Three charges in a plane: a lower bound from the local energy, built term by term

Particles 1, 2 and 3 move in the xy plane with masses 1, 1 and 1 and charges −1, −2 and 4, and their centre of mass is at rest. The distances of 1 and 2 from 3 are a and b, and from each other u. Throughout, ∇² stands for Σ∇ᵢ²/mᵢ and ∇f·∇g for Σ∇ᵢf·∇ᵢg/mᵢ, summed over the moving particles. E is the ground-state energy. In units with ħ = 1, in which the Coulomb energy of unit charges at unit distance is 1,
  H = −∇²/2 + V, with V = −4/a − 8/b + 2/u.
A large variational calculation gives E ≈ −70.262 (computed), and the continuum starts at −64. The task is to prove a lower bound without a basis set.

The configurations are |a − b| ≤ u ≤ a + b. The cosines of the triangle's angles at 1, 2 and 3 are c₁ = (a² + u² − b²)/(2au), c₂ = (b² + u² − a²)/(2bu) and c = (a² + b² − u²)/(2ab). The lowest state is unique and has no nodes, so it is a function of a, b and u. With Δ = ∇²,
  |∇a|² = 2, |∇b|² = 2, |∇u|² = 2, ∇a·∇b = c, ∇a·∇u = c₁, ∇b·∇u = c₂, Δa = 2/a, Δb = 2/b, Δu = 2/u.

The local energy of φ = exp(−S) is
  W = Hφ/φ = V + ΔS/2 − |∇S|²/2.
For any state ψ of this form, integration by parts gives ⟨ψ|H − W|ψ⟩ = ∫|∇ψ − ψ∇φ/φ|²/2 ≥ 0, so E ≥ inf W (Barta's inequality). Here S must be finite inside the region. It may have cusps, but no kink across a surface, which would add a delta function to W. W is concave in the coefficients of S, so optimizing them is a convex problem with one constraint for each configuration, and only a few constraints are active. Adding a multiple of f to S changes W at the rate Δf/2 − ∇S·∇f. It can raise the best bound by at most its coefficient times the sum of these rates, weighted by the active constraints' Lagrange multipliers. Limits are for ε → 0⁺. Where W diverges, the constraint is that its leading coefficient is not negative, and the rates are those of that coefficient. The rates use the printed coefficients. Multipliers and optimized values are only computed. The multipliers add up to 1, apart from those where W diverges, and negligible ones are left out. “Proved” means that W ≥ the bound, with its denominators cleared, was verified rigorously for all configurations by Bernstein subdivision. Proved bounds are rounded down, and the gaps and their percentages come from the bounds and E as printed.

Start with S = αa + βb + γu, for which
  W = (α − 4)/a + (β − 8)/b + (γ + 2)/u − α² − β² − γ² − αβc − αγc₁ − βγc₂.
With γ = 0, β = 8 and α = 4, E ≥ −112 is proved, which leaves a gap of 42 to the computed E.
At the optimum, the active constraints are:
  (1) a = 0.2, b = 1/ε + 0.2, u = 1/ε (particle 2 far away, in line on the same side of 3): W → −α² − αβ + αγ − β² − βγ − γ² + 5α − 20, multiplier 0.5
  (2) a = 1/ε + 0.2, b = 0.2, u = 1/ε (particle 1 far away, in line on the same side of 3): W → −α² − αβ − αγ − β² + βγ − γ² + 5β − 40, multiplier 0.5
  (3) a = 0.2 + ε, b = ε, u = 0.2 (particle 2 at 3, in line on the same side of 3): εW → β − 8, multiplier 18
  (4) a = ε, b = 0.2 + ε, u = 0.2 (particle 1 at 3, in line on the same side of 3): εW → α − 4, multiplier 13
Constraint (1) lies on a = ℓ, b = 1/ε + ℓ, u = 1/ε for some ℓ, where
  W → (α − 4)/ℓ − (α + 0.5β − 0.5γ)² − 3(β + γ)²/4.

Each new term comes from a scan of simple ones, with constants sized from the variational wave function. Every candidate in turn is added, with all the coefficients roughly optimized, and one is picked by how much of the gap it closes, with a penalty for a long Δf. The other candidates shown are sampled afterwards, favouring those that gain, but leaving out any that beat it or nearly tie. Pairs of the candidates shown are tried too, though some may be skipped. A pair is kept only if it looks clearly better than those tried that include the term picked and have no tiny coefficient. The search also tries dropping a term that it added earlier, or changing any constant in it. These tries are reported only when they are adopted.

Round 1. About 200 candidates are tried for a term δf, including these:
  f = (a − b)²/(0.1 + u)², Δf = 4(a − b)/(a(0.1 + u)²) − 4(a − b)/(b(0.1 + u)²) + 4(2 − c)/(0.1 + u)² − 4(a − b)²/(u(0.1 + u)³) + 8(a − b)(c₂ − c₁)/(0.1 + u)³ + 12(a − b)²/(0.1 + u)⁴.
  f = (u − a)/(0.5 + a + u), Δf = 4(1 + 6a + 6u + 4a² + 4b² + 4u²)(a − u)/(au(1 + 2a + 2u)³).
  f = b²/(a + u), Δf = 8/(a + u) − 2b²/(a(a + u)²) − 2b²/(u(a + u)²) − 4b(c + c₂)/(a + u)² + 4b²(2 + c₁)/(a + u)³.
  f = (u − a)/(2 + a + u), Δf = 2(4 + 6a + 6u + a² + b² + u²)(a − u)/(au(2 + a + u)³).
  f = ln(0.3 + b), Δf = 2/(b(0.3 + b)) − 2/(0.3 + b)².
Two more from the sample are left out, because their weighted sums of rates are unreliable.
With all the coefficients optimized again:
  f | rates at (1), (2), (3), (4) | weighted sum | best δ | bound
  (a − b)²/(0.1 + u)² | 0, 0, −4.4, −4.4 | −140 | no gain (meaning under about 1% of what is left to gain)
  (u − a)/(0.5 + a + u) | 0, 0, 0, −1.8 | −23 | no gain
  b²/(a + u) | −25, 0, 0, −1 | −26 | −0.77 | −102
  (u − a)/(2 + a + u) | 0, 0, 0, −0.50 | −6.5 | no gain
  ln(0.3 + b) | 0, −34, 3.3, 0 | 42 | 0.18 | −110
Keep b²/(a + u), so that S = αa + βb + γu + δb²/(a + u).
With δ = −0.8, γ = 2, β = 8 and α = 3.7, E ≥ −104 is proved, which leaves a gap of 34.
At the optimum, the active constraints are:
  (1) a = 1/ε² + 1/ε, b = 1/ε, u = 1/ε² (both far away, in line on the same side of 3): W → −α² − αβ − αγ − β² + βγ − γ², multiplier 0.59
  (2) a = 1.04/ε, b = 1.6/ε, u = 0.64/ε (both far away, 14° apart as seen from 3): multiplier 0.41
  (3) a = 1/ε + ε, b = ε, u = 1/ε (particle 2 at 3, particle 1 far away, in line on the same side of 3): εW → β − 8, multiplier 15
  (4) a = 0.223ε, b = ε, u = 1.223ε (both at 3, in line on opposite sides of 3): the coefficient of 1/ε in W, multiplier 3.5

Round 2. About 200 candidates are tried for a term ηf, including these:
  f = (a − b)²/(0.2 + a + b)³, Δf = 4(a − b)/(a(0.2 + a + b)³) − 4(a − b)/(b(0.2 + a + b)³) + 4(2 − c)/(0.2 + a + b)³ − 6(a − b)²/(a(0.2 + a + b)⁴) − 6(a − b)²/(b(0.2 + a + b)⁴) + 24(2 + c)(a − b)²/(0.2 + a + b)⁵.
  f = 1/(0.5 + a + u), Δf = −2/(a(0.5 + a + u)²) − 2/(u(0.5 + a + u)²) + 4(2 + c₁)/(0.5 + a + u)³.
  f = u²/(1 + u), Δf = 8/(1 + u) − 10u/(1 + u)² + 4u²/(1 + u)³.
  f = au/(0.2 + a + u)², Δf = 2a/(u(0.2 + a + u)²) + 2u/(a(0.2 + a + u)²) + 2c₁/(0.2 + a + u)² − 4a(3 + c₁)/(0.2 + a + u)³ − 4u(3 + c₁)/(0.2 + a + u)³ + 12au(2 + c₁)/(0.2 + a + u)⁴.
  f = ln(0.1 + a), Δf = 2/(a(0.1 + a)) − 2/(0.1 + a)².
With all the coefficients optimized again:
  f | rates at (1), (2), (3), (4) | weighted sum | best η | bound
  (a − b)²/(0.2 + a + b)³ | 0, 0, 0, 0 | 0 | no gain
  1/(0.5 + a + u) | 0, 0, 0, −21 | −74 | −0.36 | −89
  u²/(1 + u) | 0.3, −7.9, 0, 0 | −3.1 | −1.9 | −98
  au/(0.2 + a + u)² | 0, 0, 0, 0 | 0 | no gain
  ln(0.1 + a) | 0, 0, 0, 45 | 160 | 0.17 | −86
Keep ln(0.1 + a), so that S = αa + βb + γu + δb²/(a + u) + η ln(0.1 + a).
With η = 0.17, δ = −1.3, γ = 1.6, β = 8.12 and α = 2.5, E ≥ −86.9 is proved, which leaves a gap of 17.
At the optimum, the active constraints are:
  (1) a = 0.235, b = 0.029, u = 0.206 (in line on the same side of 3): multiplier 0.36
  (2) a = 0.047, b = 0.091, u = 0.106 (95° apart as seen from 3): multiplier 0.32
  (3) a = 0.12, b = 1/ε + 0.12, u = 1/ε (particle 2 far away, in line on the same side of 3): multiplier 0.27
  (4) a = 1/ε² + 1/ε, b = 1/ε, u = 1/ε² (both far away, in line on the same side of 3): W → −α² − αβ − αγ − β² + βγ − γ², multiplier 0.04
  (5) a = 0.009, b = 0.02, u = 0.029 (in line on opposite sides of 3): multiplier 0.01

Round 3. About 200 candidates are tried for a term ζf, including these:
  f = (a − b)²/(0.5 + a + b)², Δf = 4(a − b)/(a(0.5 + a + b)²) − 4(a − b)/(b(0.5 + a + b)²) + 4(2 − c)/(0.5 + a + b)² − 4(a − b)²/(a(0.5 + a + b)³) − 4(a − b)²/(b(0.5 + a + b)³) + 12(2 + c)(a − b)²/(0.5 + a + b)⁴.
  f = u²/(a + b), Δf = 8/(a + b) − 2u²/(a(a + b)²) − 2u²/(b(a + b)²) − 4u(c₁ + c₂)/(a + b)² + 4u²(2 + c)/(a + b)³.
  f = b/(2 + a + u), Δf = 2/(b(2 + a + u)) − 2(c + c₂)/(2 + a + u)² − 2b/(a(2 + a + u)²) − 2b/(u(2 + a + u)²) + 4b(2 + c₁)/(2 + a + u)³.
  f = b²/(1 + a + b + u), Δf = 8/(1 + a + b + u) − 2b²/(a(1 + a + b + u)²) − 2b²/(u(1 + a + b + u)²) − 2b(5 + 2c + 2c₂)/(1 + a + b + u)² + 4b²(3 + c + c₁ + c₂)/(1 + a + b + u)³.
  f = a²/(0.2 + b + u)², Δf = 8/(0.2 + b + u)² − 4a²/(b(0.2 + b + u)³) − 4a²/(u(0.2 + b + u)³) − 8a(c + c₁)/(0.2 + b + u)³ + 12a²(2 + c₂)/(0.2 + b + u)⁴.
  f = ln(0.3 + a² + u²), Δf = 80(6 + 5a² + 5b² + 5u²)/(3 + 10a² + 10u²)².
  f = b²/(0.3 + a + b + u), Δf = 8/(0.3 + a + b + u) − 2b²/(a(0.3 + a + b + u)²) − 2b²/(u(0.3 + a + b + u)²) − 2b(5 + 2c + 2c₂)/(0.3 + a + b + u)² + 4b²(3 + c + c₁ + c₂)/(0.3 + a + b + u)³.
With all the coefficients optimized again:
  f | rates at (1), (2), (3), (4), (5) | weighted sum | best ζ | bound
  (a − b)²/(0.5 + a + b)² | −16, 6.8, 0, 0, 16 | −3.4 | −0.17 | −85.7
  u²/(a + b) | 28, 5.7, 8.5, 37, −110 | 15 | 0.39 | −82.9
  b/(2 + a + u) | 7.1, −2.0, 0, 0, 19 | 2.1 | 0.38 | −85.6
  b²/(1 + a + b + u) | 2.0, 0.75, −11, 0, 3.2 | −2.0 | −0.96 | −85.1
  a²/(0.2 + b + u)² | −63, 21, 0, 0, 63 | −15 | −0.083 | −85.4
  ln(0.3 + a² + u²) | −0.21, 14, 0, 0, 23 | 4.6 | 0.34 | −85.4
  b²/(0.3 + a + b + u) | 3.7, 1.0, −11, 0, 8.9 | −1.2 | −2.9 | −84.6
Keep u²/(a + b), so that S = αa + βb + γu + δb²/(a + u) + η ln(0.1 + a) + ζu²/(a + b).
With ζ = 0.4, η = 0.26, δ = −1.4, γ = 0.7, β = 8.4 and α = 2.4, E ≥ −83.1 is proved, which leaves a gap of 13.
At the optimum, the active constraints are:
  (1) a = 0.284, b = 0.075, u = 0.209 (in line on the same side of 3): multiplier 0.36
  (2) a = 0.095, b = 0.147, u = 0.15 (73° apart as seen from 3): multiplier 0.27
  (3) a = 0.1, b = 1/ε + 0.1, u = 1/ε (particle 2 far away, in line on the same side of 3): multiplier 0.23
  (4) a = 0.027, b = 0.047, u = 0.074 (in line on opposite sides of 3): multiplier 0.14
  (5) a = 1/ε + ε, b = ε, u = 1/ε (particle 2 at 3, particle 1 far away, in line on the same side of 3): εW → β − ζ − 8, multiplier 6.4

Round 4. About 190 candidates are tried for a term κf, including these:
  f = b²/(1 + a + b + u).
  f = b²/(2 + a + u), Δf = 8/(2 + a + u) − 2b²/(a(2 + a + u)²) − 2b²/(u(2 + a + u)²) − 4b(c + c₂)/(2 + a + u)² + 4b²(2 + c₁)/(2 + a + u)³.
  f = (b − u)²/(0.3 + a)², Δf = 4(b − u)/(b(0.3 + a)²) − 4(b − u)/(u(0.3 + a)²) + 4(2 − c₂)/(0.3 + a)² − 4(b − u)²/(a(0.3 + a)³) + 8(b − u)(c₁ − c)/(0.3 + a)³ + 12(b − u)²/(0.3 + a)⁴.
  f = b²/(0.2 + a + u), Δf = 8/(0.2 + a + u) − 2b²/(a(0.2 + a + u)²) − 2b²/(u(0.2 + a + u)²) − 4b(c + c₂)/(0.2 + a + u)² + 4b²(2 + c₁)/(0.2 + a + u)³.
With all the coefficients optimized again:
  f | rates at (1), (2), (3), (4), (5) | weighted sum | best κ | bound
  b²/(1 + a + b + u) | 0.79, −0.70, −12, 2.4, 0 | −2.3 | −5.3 | −79.3
  b²/(2 + a + u) | 0.56, −0.31, −28, 1.4, 0 | −6.1 | −2.5 | −81.0
  (b − u)²/(0.3 + a)² | 30, 16, −12, 5.7, 0 | 13 | no gain
  b²/(0.2 + a + u) | 2.1, −1.4, −28, 9.6, 0 | −4.7 | −2.8 | −78.4
Keep b²/(0.2 + a + u), so that S = αa + βb + γu + δb²/(a + u) + η ln(0.1 + a) + ζu²/(a + b) + κb²/(0.2 + a + u).
With κ = −2.7, ζ = 0.6, η = 0.28, δ = 0.3, γ = 0.5, β = 8.6 and α = 2.1, E ≥ −78.7 is proved, which leaves a gap of 8.4.
At the optimum, the active constraints are:
  (1) a = 0.28, b = 0.1, u = 0.2 (30° apart as seen from 3): multiplier 0.45
  (2) a = 0.08, b = 0.156, u = 0.154 (74° apart as seen from 3): multiplier 0.41
  (3) a = 0.045, b = 0.124, u = 0.169 (in line on opposite sides of 3): multiplier 0.07
  (4) a = 0.2, b = 0.008, u = 0.208 (in line on opposite sides of 3): multiplier 0.07
  (5) a = ε², b = ε + ε², u = ε (both at 3, in line on the same side of 3): ε²W → α − δ − ζ + 10η − 4, multiplier 1.4

Round 5. About 190 candidates are tried for a term νf, including these:
  f = a/(2 + b + u), Δf = 2/(a(2 + b + u)) − 2(c + c₁)/(2 + b + u)² − 2a/(b(2 + b + u)²) − 2a/(u(2 + b + u)²) + 4a(2 + c₂)/(2 + b + u)³.
  f = (u − a)/(0.2 + a + u), Δf = 10(1 + 15a + 15u + 25a² + 25b² + 25u²)(a − u)/(au(1 + 5a + 5u)³).
  f = (b − u)²/(0.3 + a)².
  f = b/(2 + a + u).
  f = u²/(0.1 + u), Δf = 8/(0.1 + u) − 10u/(0.1 + u)² + 4u²/(0.1 + u)³.
  f = ln(0.1 + (b − u)²), Δf = 4(b − u)/(b(0.1 + (b − u)²)) − 4(b − u)/(u(0.1 + (b − u)²)) + 4(2 − c₂)/(0.1 + (b − u)²) + 8(b − u)²(c₂ − 2)/(0.1 + (b − u)²)².
With all the coefficients optimized again:
  f | rates at (1), (2), (3), (4), (5) | weighted sum | best ν | bound
  a/(2 + b + u) | −4.4, 1.4, 8.8, −1.1, 0.5 | −0.17 | no gain
  (u − a)/(0.2 + a + u) | 20, −10, −66, −25, −5 | −8.5 | −0.28 | −76.8
  (b − u)²/(0.3 + a)² | 25, 16, 3.6, −200, 0 | 4.1 | 0.14 | −77.9
  b/(2 + a + u) | −2.76, −4.42, −1.89, 45.6, 0 | 0.0055 | no gain
  u²/(0.1 + u) | 5.7, −1.5, −5.9, −7.3, 0 | 1.0 | 2.7 | −76.5
  ln(0.1 + (b − u)²) | 63, 22, 15, −330, 0 | 15 | 0.080 | −77.6
Keep u²/(0.1 + u), so that S = αa + βb + γu + δb²/(a + u) + η ln(0.1 + a) + ζu²/(a + b) + κb²/(0.2 + a + u) + νu²/(0.1 + u).
With ν = 2.7, κ = −2.6, ζ = 0.5, η = 0.27, δ = 0.2, γ = −1.8, β = 8.52 and α = 2.03, E ≥ −76.8 is proved, which leaves a gap of 6.5.

So far, S = 2.03a + 8.52b − 1.8u + 0.2b²/(a + u) + 0.27 ln(0.1 + a) + 0.5u²/(a + b) − 2.6b²/(0.2 + a + u) + 2.7u²/(0.1 + u)
gives E ≥ −76.8. The gap is 16% of the first one, and 100% of the binding energy. Optimized, all the terms give −76.5, and leaving out one that was added earlier would give:
  without b²/(a + u): −76.6
  without ln(0.1 + a): −99
  without u²/(a + b): −80.6
  without b²/(0.2 + a + u): −81.9

The search went further. Those steps are left out, as each gained little or was not proved, but they did lead to a better bound. The best one proved is E ≥ −75.8, which leaves a gap of 5.5, and comes from
  S = 2.25a + 8.48b − 2u + 0.24 ln(0.1 + a) + 0.47u²/(a + b) − 2b²/(0.2 + a + u) + 2.8u²/(0.1 + u) − 0.07 ln(0.05 + a² + b²).